The ⁵I terms of f⁸ with a reversed quadrupole force: a test of Hund's first rule by pair counting

Eight electrons occupy the 14 states of one l = 3 shell, without spin–orbit coupling. They interact with the Slater–Condon parameters F₂ = −10, F₄ = 9 and F₆ = 1 (F₂ = F²/225, F₄ = F⁴/1089, F₆ = F⁶/7361.64, and F⁰ is dropped). Bound E, the lowest of the two ⁵I terms, and compare it with the term that Hund's rules pick.

Bounds are rounded outwards (lower ones down, upper ones up). Gaps and percentages come from the printed numbers.

H = Σ V_λ n_λ, where n_λ counts the pairs of orbital angular momentum λ, and the V_λ for λ = 0, 1, … are
¹S: 60 F₂ + 198 F₄ + 1716 F₆ = 2898
³P: 45 F₂ + 33 F₄ − 1287 F₆ = −1440
¹D: 19 F₂ − 99 F₄ + 715 F₆ = −366
³F: −10 F₂ − 33 F₄ − 286 F₆ = −483
¹G: −30 F₂ + 97 F₄ + 78 F₆ = 1251
³H: −25 F₂ − 51 F₄ − 13 F₆ = −222
¹I: 25 F₂ + 9 F₄ + F₆ = −168
Hund's term ⁷F occurs once and contains the determinant with m = 3, …, −3 up and m = 3 down. That has n₀ = 1/7, n₁ = 24/7, n₂ = 5/7, n₃ = 8, n₄ = 9/7, n₅ = 88/7 and n₆ = 13/7, so E(⁷F) = −10143.

Minimizing ⟨H⟩ over mean n_λ ≥ 0, under conditions that every state obeys, bounds E from below. Of the 28 pairs, spin 2 makes Y = n₁ + n₃ + n₅ = S(S + 1)/2 + 3·8·6/8 = 21 triplets. L = 6 fixes X = 2 n₁ + 6 n₂ + 12 n₃ + 20 n₄ + 30 n₅ + 42 n₆ at 42 + 8·6·12 = 618. So E ≥ −19149, at n₁ = 153/14, n₅ = 141/14 and n₆ = 7. The squares of the charge and spin multipoles of rank k ≤ 6 can't be negative: G_k = 8 + 2 Σ R_k n_λ ≥ 0 and G′_k = 24 + 2 (Σ_(λ odd) − 3 Σ_(λ even)) R_k n_λ ≥ 0, with the 6j symbol R_k = 7(−1)^λ{3 3 λ; 3 3 k}. The six holes form pairs too. In a channel of w = 2λ + 1 (singlet) or 3(2λ + 1) (triplet) states, reordering the operators counts h_λ = n_λ + w(1 − 2·8/14) ≥ 0 of them, so n₀ ≥ 1/7, n₁ ≥ 9/7, n₂ ≥ 5/7, n₃ ≥ 3, n₄ ≥ 9/7, n₅ ≥ 33/7 and n₆ ≥ 13/7. With v particles unpaired (the seniority), the quasi-spin Casimir gives n₀ = (8 − v)(8 − v)/28. The levels divide into 1 with v = 4 and 1 with v = 6, so n₀ ≤ 4/7.

Each step imposes the violated condition that raises the bound most. Only the closest runners-up are named, and bounds come from the unrounded minima.
1. G₆ = 8 + (1716 n₀ − 1287 n₁ + 715 n₂ − 286 n₃ + 78 n₄ − 13 n₅ + n₆)/858 is −8.54 there. Imposing G₆ ≥ 0 gives E ≥ −14889, at n₁ ≈ 6.92, n₂ ≈ 3.11, n₅ ≈ 14.08 and n₆ ≈ 3.89. In its place, n₄ ≥ 9/7 would give −16095, G₃ (which was −11) would give −16365 and G′₁ (which was −23) would give −16584.
2. Imposing n₄ ≥ 9/7 gives E ≥ −12640, at n₁ ≈ 6.67, n₂ ≈ 2.53, n₄ = 9/7, n₅ ≈ 14.33 and n₆ ≈ 3.19. In its place, G₃ (which was −11) would give −13799, n₃ ≥ 3 would give −14276 and G′₃ (which was −4.0) would give −14480.
3. G₃ = 8 − (6 n₀ + 3 n₁ − n₂ − 3 n₃ − n₄ + 3 n₅ − n₆)/3 is −10.7 there. Imposing G₃ ≥ 0 gives E ≥ −11550, at n₁ ≈ 4.84, n₂ ≈ 1.29, n₃ = 16/3, n₄ = 9/7, n₅ ≈ 10.83 and n₆ ≈ 4.43. In its place, n₃ ≥ 3 would give −12027.
4. Imposing n₀ ≥ 1/7 gives E ≥ −11118, at n₀ = 1/7, n₁ ≈ 4.85, n₂ ≈ 1.03, n₃ = 11/2, n₄ = 9/7, n₅ ≈ 10.65 and n₆ ≈ 4.54.
Now all 19 hold. The linear program's multipliers give a certificate, in which no term after the first is negative in this sector. Using Σ n_λ = 28,
H = −544770/49 + (24453/49) G₆ + 1749 h₄ + (1431/14) G₃ + (6045/2) h₀ + (2064/7) (Y − 21) + (477/28) (X − 618) ≥ −544770/49.

The best ⁵I vector in 4 determinants, with n_λ ≈ 0.17, 2.70, 1.12, 7.61, 2.10, 10.69, 3.61, gives E ≤ −7839. Its excess of 3279 over −11118 comes from the certificate's terms (multiplier times value in the unrounded state), led by 1749·0.812 for h₄ (43%), (24453/49)·2.72 for G₆ (41%), (1431/14)·4.16 for G₃ (13%) and (6045/2)·0.0248 for h₀ (2%). The other 1% is rounding. The linear program (2 ms) leaves a gap of 142% of 2304, that vector's distance to ⁷F. For O cubic in the fermion operators, O†O + OO† ≥ 0 has no three-body part. These T1 and T2 conditions (90 ms) raise the bound to −9747 (gap 83%).
So 396 ≤ E − E(⁷F) ≤ 2304, with the lower bound from the run with T1 and T2, whose own certificate isn't printed. The ⁵I terms obey Hund's first rule, though the linear program alone can't show it.

Lower and upper bounds on the lowest term of each of these types, measured from ⁷F:
term | how many | linear program | + T1, T2 | at most
⁵S | 1 | −395 | 265 | 3382
⁵P | 1 | −1657 | −1038 | 1936
⁵D | 3 | −1589 | −966 | 308
⁵F | 2 | −1486 | −822 | 2190
⁵G | 3 | −1350 | −536 | 533
⁵H | 2 | −1180 | −113 | 1387
⁵I | 2 | −975 | 396 | 2304
⁵K | 1 | −643 | 992 | 2008
⁵L | 1 | −99 | 1681 | 3040